Band minimum with anisotropic spin–orbit coupling, in an oblique lattice with plane group p1

A spin-½ particle in the infinite plane has H = p² + 0.3 p₁σy − 0.15 p₂σx + V, where p₁ and p₂ are the components of −i∇ along ∇x and across it (on the side of ∇y), and

V = 0.5 C₁ + 0.4 C₂ − 0.6 C₃
C₁ = sin x
C₂ = sin y
C₃ = sin(x − y)

The coordinates are the phases bᵢ·r of the cell's reciprocal basis, so ∇² = ∂x² + 0.5∂x∂y + 1.5∂y², with energies in units of ħ²b₁²/2m. Reciprocal vectors G = (h, j) have integer entries, and |G|² = h² + 0.5hj + 1.5j². Bound its least energy E₁ over all Bloch vectors. Γ is the point k = 0.

Bounds are rounded outwards (lower ones down, upper ones up), and squared distances are rounded up. Percentages come from the printed numbers.

Term by term V ≥ −(0.5×1 + 0.4×1 + 0.6×1) = −1.5, and subdividing the cell proves V ≥ v = −1.31. First bound E₀, the least energy of p² + V, whose eigenfunction is positive and so fully symmetric.

function | t = p² | mean square
f₁ = 1 | 0 | 1
f₂ = sin x | 1 | 1/2
f₃ = cos y | 1.5 | 1/2
f₄ = sin y | 1.5 | 1/2
f₅ = cos(x − y) | 2 | 1/2
f₆ = sin(x − y) | 2 | 1/2
f₇ = cos(x + y) | 3 | 1/2
f₈ = cos 2x | 4 | 1/2
f₉ = cos(2x − y) | 4.5 | 1/2

C₁f₁ = f₂
C₂f₁ = f₄
C₃f₁ = f₆
Vf₁ = 0.5 f₂ + 0.4 f₄ − 0.6 f₆
C₁f₂ = (1/2) f₁ − (1/2) f₈
C₂f₂ = (1/2) f₅ − (1/2) f₇
C₃f₂ = (1/2) f₃ − (1/2) f₉
Vf₂ = 0.25 f₁ − 0.3 f₃ + 0.2 f₅ − 0.2 f₇ − 0.25 f₈ + 0.3 f₉

Orthogonal to f₁ and f₂, p² + V ≥ t + v ≥ 1 − 1.31 = −0.31. So E = −0.407 is a lower bound if the Schur complement of p² + V − E on f₁ and f₂ is nonnegative. Each other function lowers that by at most the product of its couplings over t + v − E, which leaves [[a, b], [b, c]], with
a = 0.407 − 0.08/0.597 − 0.18/1.097 ≥ 0.1089
c = 0.7035 − 0.045/0.597 − 0.02/1.097 − 0.02/2.097 − 0.03125/3.097 − 0.045/3.597 ≥ 0.5777
b = 0.25
As a > 0 and ac ≥ b², E₀ ≥ −0.407. From above, f₁ + u f₂ has energy (0.5 u + 0.5 u²)/(1 + 0.5 u²), and u = −0.45 gives E₀ ≤ −0.112. More functions give −0.25877 ≤ E₀ ≤ −0.25876.

Without V the least energy is min [p² − 0.3 |p|] = −0.0225, so E₁ ≥ −1.3325. Multiplying the minimizing spinor plane wave by that eigenfunction gives E₁ ≤ E₀ − 0.0225 ≤ −0.2812. Completing squares, H = (p₁ + 0.15σy)² + (p₂ − 0.075σx)² − 0.028125 + V. A gauge field, even a matrix one, can't bring the kinetic energy below that of the spinor's modulus, so this diamagnetic inequality gives E₁ ≥ E₀ − 0.028125 ≥ −0.2869. Or give a share s of p² to the spin terms and the rest to V, and add the two parts' least energies. These rows include the best of s = 0.1, 0.2, …, 0.9:

s | spin part ≥ | lattice part ≥ | E₁ ≥
0.2 | −0.1125 | −0.3157 | −0.4282
0.4 | −0.0563 | −0.3993 | −0.4556

The equal energies at ±k (time reversal) leave 1/2 of the zone, a polygon with corners (3/23, −12/23), (−3/23, 12/23), (14/23, −10/23), (9/23, 10/23) and (9/23, −13/23). Keep 78 spinor waves, and use H ≥ p² − 0.3 |p| − 1.31 on the rest, with |p| ≥ |G| − max |k|, in a Schur complement at energy 0.6, to get a lower matrix. Cut the domain into cells, and let μ be the lower matrix's least eigenvalue at k, which is at most the lowest band there. For any point c, μ − |k − c|² is concave in k, so its least value at the corners bounds the whole cell. With rounded entries, eight triangles give E₁ ≥ −0.3402:

corners | μ there | c | squared distance to c | least difference
(0, 0), (−3/23, 12/23), (9/46, 5/23) | −0.2702, −0.1326, −0.2384 | (−0.04, 0.17) | 0.0416, 0.1779, 0.0645 | −0.3118
(3/23, −12/23), (0, 0), (6/23, −1/23) | −0.1326, −0.2702, −0.2757 | (0.14, −0.17) | 0.1874, 0.0511, 0.0463 | −0.3220
(3/23, −12/23), (14/23, −10/23), (6/23, −1/23) | −0.1326, −0.1233, −0.2757 | (0.22, −0.2) | 0.1778, 0.1882, 0.0417 | −0.3174
(3/23, −12/23), (14/23, −10/23), (9/23, −13/23) | −0.1326, −0.1233, −0.1233 | (0.36, −0.48) | 0.0602, 0.0706, 0.0106 | −0.1939
(9/46, 5/23), (−3/23, 12/23), (9/23, 10/23) | −0.2384, −0.1326, −0.1233 | (0.12, 0.29) | 0.0109, 0.1143, 0.1247 | −0.2493
(6/23, −1/23), (0, 0), (9/23, 10/23) | −0.2757, −0.2702, −0.1233 | (0.14, 0.16) | 0.0645, 0.0692, 0.2110 | −0.3402
(6/23, −1/23), (1/2, 0), (9/23, 10/23) | −0.2757, −0.2275, −0.1233 | (0.3, 0.1) | 0.0353, 0.0450, 0.1918 | −0.3151
(6/23, −1/23), (14/23, −10/23), (1/2, 0) | −0.2757, −0.1233, −0.2275 | (0.34, −0.13) | 0.0141, 0.1706, 0.0614 | −0.2939

Ritz's value at about (0.149, 0.002), found by the bisection below, gives E₁ ≤ −0.282706. The slack is the distance to the best upper bound, as a share of E₀ − E₁ ≈ 0.0239. Now bisect the worst cell repeatedly, each half keeping its parent's bound if that is better. Here the corner values and distances aren't rounded.

method | E₁ ≥ | slack | time
diamagnetic | −0.2869 | 18% | –
sharing, s = 0.2 | −0.4282 | 609% | –
three triangles | −0.5386 | 1071% | 17 ms
eight triangles | −0.3375 | 229% | 61 ms
30 triangles | −0.2841 | 5.8% | 0.3 s
120 triangles | −0.282708 | 0.0084% | 1.1 s

So −0.282708 ≤ E₁ ≤ −0.282706. At Γ the band is at least −0.2702, so the minimum isn't there. The spin terms gain between 1.06 and 1.07 times what they do without V. At other couplings:

spin–orbit terms times | E₀ − E₁ | without V | a near-best k
0.5 | [0.0059, 0.0060] | 0.0056 | (0.07, 0.0008)
1 | [0.0239, 0.0240] | 0.0225 | (0.15, 0.002)
1.5 | [0.0537, 0.0538] | 0.0506 | (0.22, 0.002)